The best order of 7 unequal ions in a linear harmonic trap

7 classical particles move on the x axis: 1 of kind A (charge q = 1, trap energy 0.5x²), 3 of kind B (charge q = 1, trap energy 1.5x²), 2 of kind C (charge q = 2, trap energy x²) and 1 of kind D (charge q = 3, trap energy 2x²). A pair at distance r adds qq′/r. Find the order in the ground state, and enclose its energy E₀.

Bounds, including the cost of other orders, are rounded outwards (lower ones down, upper ones up), and the closest rival's energy down and its slack up. Percentages come from the printed bounds.

Clusters first. Write each trap energy as kx²/2. The k total 18, so Lagrange's identity bounds the trap energy below by Σ_pairs kk′r²/36, and each pair can be minimized alone.
pair | number | energy | best r | minimum
AB | 3 | (1/12)r² + 1/r | 1.817 | 0.8255
AC | 2 | (1/18)r² + 2/r | 2.621 | 1.1447
AD | 1 | (1/9)r² + 3/r | 2.381 | 1.8899
BB | 3 | (1/4)r² + 1/r | 1.26 | 1.1906
BC | 6 | (1/6)r² + 2/r | 1.817 | 1.6510
BD | 3 | (1/3)r² + 3/r | 1.651 | 2.7257
CC | 1 | (1/9)r² + 4/r | 2.621 | 2.2894
CD | 2 | (2/9)r² + 6/r | 2.381 | 3.7798
So E₀ ≥ 38.15. The sum of a triple's three such pair energies has the minimum (certified as below) ABB 3.0098 (×3), ABC 3.7049 (×6), ABD 5.5961 (×3), ACC 5.0308 (×1), ADC 7.2004 (×2), BBB 3.9850 (×1), BBC 4.7963 (×6), BBD 7.1605 (×3), CBC 5.7388 (×3), CBD 8.4343 (×6), CDC 10.5553 (×1). Each pair lies in 5 triples, and dividing the total by 5 gives E₀ ≥ 40.02. The 35 clusters of 4, divided by 10, give 41.99. The 21 clusters of 5, divided by 10, give 43.89.

In a fixed order each pair energy is convex in x′ − x, so it lies above its tangent at trial positions, a constant force qq′/r². The particles then decouple. With G the net force on one from the others, minimizing kx²/2 − Gx gives E ≥ E_trial − Σ (kx − G)²/(2k) for that whole order. Take ACBBBDC at −2.73, −1.7, −0.84, −0.31, 0.21, 1.05, 2.36. For each later particle, a row gives the distance, the pair energy and the force on that particle.
A₁ | 1.03, 1.94175, 1.885 | 1.89, 0.5291, 0.28 | 2.42, 0.41322, 0.171 | 2.94, 0.34014, 0.116 | 3.78, 0.79365, 0.21 | 5.09, 0.39293, 0.077
C₂ | 0.86, 2.32558, 2.704 | 1.39, 1.43885, 1.035 | 1.91, 1.04712, 0.548 | 2.75, 2.18182, 0.793 | 4.06, 0.98522, 0.243
B₃ | 0.53, 1.88679, 3.56 | 1.05, 0.95238, 0.907 | 1.89, 1.5873, 0.84 | 3.2, 0.625, 0.195
B₄ | 0.52, 1.92308, 3.698 | 1.36, 2.20588, 1.622 | 2.67, 0.74906, 0.281
B₅ | 0.84, 3.57143, 4.252 | 2.15, 0.93023, 0.433
D₆ | 1.31, 4.58015, 3.496
particle | G | kx | slack
A₁ | −2.739 | −2.73 | 4.1×10⁻⁵
C₂ | −3.438 | −3.4 | 0.00036
B₃ | −2.518 | −2.52 | 6.7×10⁻⁷
B₄ | −0.835 | −0.93 | 0.0015
B₅ | 0.584 | 0.63 | 0.00035
D₆ | 4.221 | 4.2 | 5.5×10⁻⁵
C₇ | 4.725 | 4.72 | 6.3×10⁻⁶
The rows' pair energies sum to 4.41079 + 7.97859 + 5.05147 + 4.87802 + 4.50166 + 4.58015, and the trap adds 15.65975. The minimum for ACBBBDC is therefore in [47.0581, 47.0605].

trial for ACBBBDC | lower | upper | gap/E₀
equal spacing 0.8 from −2.7, matched to the equilibrium | 23 | 51 | 59%
equilibrium rounded to 0.1 | 46.66 | 47.11 | 0.96%
equilibrium rounded to 0.01 | 47.0581 | 47.0605 | 0.0051%
equilibrium rounded to 0.001 | 47.060182 | 47.060196 | 3.0×10⁻⁵%
Measured from the final upper bound, the cluster bounds leave 19%, 15%, 11% and 6.7%.

The closest rival, ADBBBCC, taken at −2.6, −1.36, −0.47, 0.05, 0.57, 1.35, 2.46, has the unbalanced forces −0.02, 0.061, −0.042, −0.026, −0.03, 0.073, −0.047, so it can't go below its energy less its slack, 47.279 − 0.004 = 47.275. Certifying all 210 orders (up to reflection) at their equilibria, in interval arithmetic, took 0.2 s. The table has the lowest 14 and the highest two.
rank | order | spacings | E, at least
1 | ACBBBDC | 1.03, 0.86, 0.53, 0.52, 0.84, 1.31 | 47.060193
2 | ADBBBCC | 1.24, 0.89, 0.52, 0.52, 0.78, 1.10 | 47.279
3 | CABBBDC | 0.90, 0.66, 0.53, 0.51, 0.84, 1.31 | 47.379
4 | ACDBBBC | 1.01, 1.16, 0.80, 0.52, 0.55, 1.01 | 47.832
5 | CADBBBC | 0.89, 0.94, 0.80, 0.51, 0.55, 1.01 | 48.12
6 | ACBBDBC | 1.03, 0.87, 0.54, 0.78, 0.80, 1.03 | 48.13
7 | ACBDBBC | 1.02, 0.88, 0.79, 0.77, 0.55, 1.01 | 48.36
8 | CABBDBC | 0.89, 0.66, 0.53, 0.77, 0.80, 1.03 | 48.44
9 | CBABBDC | 0.98, 0.51, 0.53, 0.51, 0.83, 1.30 | 48.62
10 | ACCBBBD | 1.00, 0.98, 0.72, 0.51, 0.52, 0.95 | 48.64
11 | CABDBBC | 0.89, 0.67, 0.78, 0.76, 0.55, 1.01 | 48.67
12 | CCBBBAD | 1.10, 0.78, 0.51, 0.50, 0.57, 0.88 | 48.88
13 | ADBBCBC | 1.24, 0.88, 0.52, 0.67, 0.66, 0.99 | 48.90
14 | ABDBBCC | 0.97, 0.80, 0.79, 0.53, 0.79, 1.10 | 48.91
209 | BBCACDB | 0.54, 0.58, 0.62, 0.63, 0.92, 0.77 | 59.80
210 | BBACCDB | 0.54, 0.45, 0.61, 0.79, 0.93, 0.78 | 59.89
The first equilibrium's energy is at most 47.060194. So 47.060193 ≤ E₀ ≤ 47.060194, and the ground state is ACBBBDC. Any inequivalent order costs at least 0.21 more, about 0.45% of E₀.